Driven two-mode Jaynes–Cummings model: which of two sectors lies lower

A doublet (σz = ±1, σ₊ = σ₋† = |↑⟩⟨↓|) couples to untruncated oscillators a and b. In units of a's quantum,
H = a†a + b†b + 0.25σz + 0.25(abσ₊ + a†b†σ₋) + (σ₊ + σ₋).
E₁ is the lowest energy among the states that H connects to |0,0,↓⟩ (no quanta in a, none in b), and E₂ the same for |0,1,↓⟩. Enclose E₂ − E₁.

Bounds, which may include a small safety margin, are rounded outwards (lower ones down, upper ones up), and pivots are rounded down. Gaps come from the printed numbers.

First sector. abσ₊ annihilates |0,0,↓⟩, and σ₊ and a†b†σ₋ alternately generate |0,0,↓⟩, |0,0,↑⟩, |1,1,↓⟩, |1,1,↑⟩, |2,2,↓⟩, …. In this chain d(n) = ⟨n|H|n⟩ and β(n) = ⟨n−1|H|n⟩², counting sites from 0.
|j,j,↓⟩: d(2j) = j + j − 0.25 = 2j − 0.25, β(2j) = 0.0625j².
|j,j,↑⟩: d(2j+1) = j + j + 0.25 = 2j + 0.25, β(2j+1) = 1.
Thus d = −0.25, 0.25, 1.75, 2.25, 3.75, 4.25, 5.75, 6.25, … and β = 0, 1, 0.0625, 1, 0.25, 1, 0.5625, 1, ….

Second sector. abσ₊ annihilates |0,1,↓⟩, and σ₊ and a†b†σ₋ alternately generate |0,1,↓⟩, |0,1,↑⟩, |1,2,↓⟩, |1,2,↑⟩, |2,3,↓⟩, ….
|j,j+1,↓⟩: d(2j) = j + (j+1) − 0.25 = 2j + 0.75, β(2j) = 0.0625j(j+1).
|j,j+1,↑⟩: d(2j+1) = j + (j+1) + 0.25 = 2j + 1.25, β(2j+1) = 1.
Thus d = 0.75, 1.25, 2.75, 3.25, 4.75, 5.25, 6.75, 7.25, … and β = 0, 1, 0.125, 1, 0.375, 1, 0.75, 1, ….

In the first sector, ψ = (50, −40, 4, −1) has Σψ² = 4117 and Σdψ² = −625 + 400 + 28 + 2.25 = −194.75, and the links subtract 2(2000√1 + 160√0.0625 + 4√1) ≥ 4088, so ⟨H⟩ ≤ (−194.75 − 4088)/4117 ≤ −1.04. For any weight q > 0, a link can lower the energy by at most qψ(n)² + (β/q)ψ(n−1)², by a completed square. So H ≥ diag R, with R(n) = d(n) − q(n) − β(n+1)/q(n+1) and q(0) = 0. In the second sector, q(2j) = j+1 and q(2j+1) = 2.5 give, for n ≥ 1,
R(2j) = 2j + 0.75 − (j+1) − 0.4 = j − 0.65,
R(2j+1) = 2j + 1.25 − 2.5 − 0.0625(j+1) = 1.9375j − 1.3125.
Beyond site 3, R(n) ≥ R(4) = 1.35 ≥ x = −0.051, so there the pivots of H − x, eliminated inwards by p(n) = d(n) − x − β(n+1)/p(n+1), are at least q(n). From q(4) = 3, rounding down:
p(3): 3.301 − 0.375/3 → 3.176
p(2): 2.801 − 1/3.176 → 2.486
p(1): 1.301 − 0.125/2.486 → 1.25
p(0): 0.801 − 1/1.25 → 0.001
All are positive, so E₂ ≥ −0.051 > −1.04 ≥ E₁.

Conversely, for E₂, ψ = (50, −40, 6, −2) has Σψ² = 4140 and Σdψ² = 1875 + 2000 + 99 + 13 = 3987, and the links subtract 2(2000√1 + 240√0.125 + 12√1) ≥ 4193.7, so ⟨H⟩ ≤ (3987 − 4193.7)/4140 ≤ −0.049. For E₁, q(2j) = 1.25j and q(2j+1) = 2.5 give
R(2j) = 2j − 0.25 − 1.25j − 0.4 = 0.75j − 0.65,
R(2j+1) = 2j + 0.25 − 2.5 − 0.05(j+1) = 1.95j − 2.3.
Beyond site 3, R(n) ≥ R(4) = 0.85 ≥ x = −1.042, and from q(4) = 2.5:
p(3): 3.292 − 0.25/2.5 → 3.192
p(2): 2.792 − 1/3.192 → 2.478
p(1): 1.292 − 0.0625/2.478 → 1.266
p(0): 0.792 − 1/1.266 → 0.002
Hence 0.989 ≤ E₂ − E₁ ≤ −0.049 + 1.042 = 0.993.

With more digits, and the two gaps' sum relative to the splitting of about 0.990:
last site kept | E₁ | E₂ | both gaps/splitting | decided | time
1 | [−1.051, −1.030] | [−0.055, −0.030] | 0.046 | yes | 6 ms
2 | [−1.0408, −1.0393] | [−0.0509, −0.0479] | 0.0045 | yes | 5 ms
3 | [−1.040406, −1.040368] | [−0.050117, −0.050023] | 1.3e-4 | yes | 5 ms
So 0.99025 ≤ E₂ − E₁ ≤ 0.99039 from the last row, against 1 without the coupling. The last row's upper states have ⟨a†a⟩ ≈ 0.00423, ⟨b†b⟩ ≈ 0.00423 and ⟨σz⟩ ≈ −0.234, against ⟨a†a⟩ ≈ 0.00847, ⟨b†b⟩ ≈ 1.01 and ⟨σz⟩ ≈ −0.225 (uncertified).

With the couplings scaled by λ:
λ | E₂ − E₁
0.25 | [0.999, 1.000]
0.5 | [0.998, 0.999]
0.75 | [0.994, 0.995]
1 | [0.990, 0.991]
1.25 | [0.984, 0.985]
1.5 | [0.977, 0.978]
2 | [0.960, 0.961]